Delsarte–Yudin bounds for 85 pure states on ℂP³ with the frame potential (1 − r²)⁶

N = 85 pure states of a system with 4 levels act as classical particles. Unit vectors x and y have the distance r = √(1 − |⟨x,y⟩|²). The energy E sums (1 − r²)⁶ over all 3570 pairs, and E₀ is its minimum.

Bounds are rounded outwards (lower ones down, upper ones up). Gaps come from the printed bounds, and shares of the gap are rounded so that they add up.

With t = |⟨x,y⟩|², a pair has f(t) = t⁶. The zonal polynomials of ℂP³ are P₁ = (4t − 1)/3, P₂ = (15t² − 10t + 1)/6, P₃ = (56t³ − 63t² + 18t − 1)/10, P₄ = (210t⁴ − 336t³ + 168t² − 28t + 1)/15, … By the addition theorem, each structure factor S_k = 1 + (2/85) Σ_pairs P_k(t) is a sum of squares. For h = Σ c_k P_k,
E = 3612.5 c₀ − 42.5 h(1) + Σ_pairs (f − h) + 42.5 Σ_(k≥1) c_k S_k,
so E₀ ≥ 3612.5 c₀ − 42.5 h(1) if h ≤ f and c₁, c₂, … ≥ 0.

Where should h touch f? The uniform moments are ⟨t^j⟩ = 1/4, 1/10, 1/20, 1/35, … If S₁ to S_m vanished, a particle's 84 partners would have Σ t^j = 85⟨t^j⟩ − 1 = 81/4, 15/2, 13/4, 10/7, … up to j = m. Rule m, the Gauss or Radau quadrature for these sums, puts w partners at each root t of a polynomial. As f's derivatives are nonnegative, its Hermite interpolant there is an h ≤ f. Each has c_k ≥ 0, and proves E₀ ≥ 42.5 Σ w f. The last column is the rule's own 1 + Σ w P_(m+1)(t), which no real configuration can make negative. All entries are calculated from the unrounded t and w.
m | polynomial | t (w) | f(t) | lower bound | S_(m+1)
1 | 112t − 27 | 0.241 (84) | 0.0001963 | 0.7 | −6.5
2 | t(27t − 10) | 0 (29.33), 10/27 (54.68) | 0, 0.002581 | 5.99 | −2.6
3 | 69t² − 38t + 3 | 0.096 (50.01), 0.455 (33.99) | 7.592×10⁻⁷, 0.008898 | 12.85 | 0.49
At m = 4 the rule needs w = −51 at t = 0. Rule 3 has S₅ = 2.8, S₆ = −0.033, S₇ = 0.81, S₈ = 1.5, S₉ = 0.86.

For an explicit h of degree 3, round the nodes to 0.1, 0.1, 0.45, 0.45 (doubled where h is tangent). Calculated unrounded and shown to 5 decimals (or to one digit where that would give 0), f's divided differences are
order 0: 1×10⁻⁶, 1×10⁻⁶, 0.0083, 0.0083
order 1: 0.00006, 0.02372, 0.11072
order 2: 0.06761, 0.24856
order 3: 0.517
h = 1×10⁻⁶ + 0.00006(t − 0.1) + 0.06761(t − 0.1)² + 0.517(t − 0.1)²(t − 0.45)
= −0.00166 + 0.03824t − 0.26844t² + 0.517t³
= 0.00691 + 0.06064 P₁ + 0.12527 P₂ + 0.09232 P₃.
Here f − h = (t − 0.1)²(t − 0.45)² f⁽⁴⁾(ξ)/24 ≥ 0, h(1) = 0.28514 and E₀ ≥ 12.8.

Rule 3 violates S₆ ≥ 0. Linear programs go further, with h ≤ f proved in interval arithmetic.
degree | k > 3 held at S_k ≈ 0 | nearest shells t (w) with w ≥ 0.01, uncertified | lower bound | next S_k ≤ −0.002 (k ≤ 16) | seconds
6 | 6 | 0 (0.35), 0.097 (49.74), 0.456 (33.9) | 12.87 | – | 0.05

The best of 754 numerical descents has, numerically, 85 inequivalent sites, with t from 4×10⁻⁵ to 0.578. Its verified energy gives 12.87 ≤ E₀ ≤ 14.58. Relative to the upper bound, the gap is 95% at degree 1, 59% at 2, 12% at 3 and 12% at 6.

Of the remaining gap of 1.71, Σ (f − h) supplies 67.9% (all shares are uncertified, and from unrounded values). Here the trial's pairs are assigned to the relaxed optimum's nearest shell in t:
r | partners, relaxed | partners, trial | share of gap
0.738 | 33.9 | 32.35 | 47.8%
0.950 | 49.7 | 43.76 | 18.6%
1.000 | 0.35 | 7.88 | 1.5%
The S_k supply 32.1%. Forbidding P_k at degree 6 adds the last column to the relative gap. A 0 means zero within the solvers' tolerance.
k | c_k | relaxed S_k | trial S_k | share of gap | loss
1 | 0.0586 | 0 | 0.00071 | 0.1% | 88%
2 | 0.122 | 0 | 0.0039 | 1.2% | 79%
3 | 0.0834 | 0 | 0.021 | 4.4% | 44%
4 | 0 | 0.50 | 0.91 | 0% | 0
5 | 0 | 2.8 | 1.9 | 0% | 0
6 | 0.0168 | 0 | 0.63 | 26.4% | 0.16%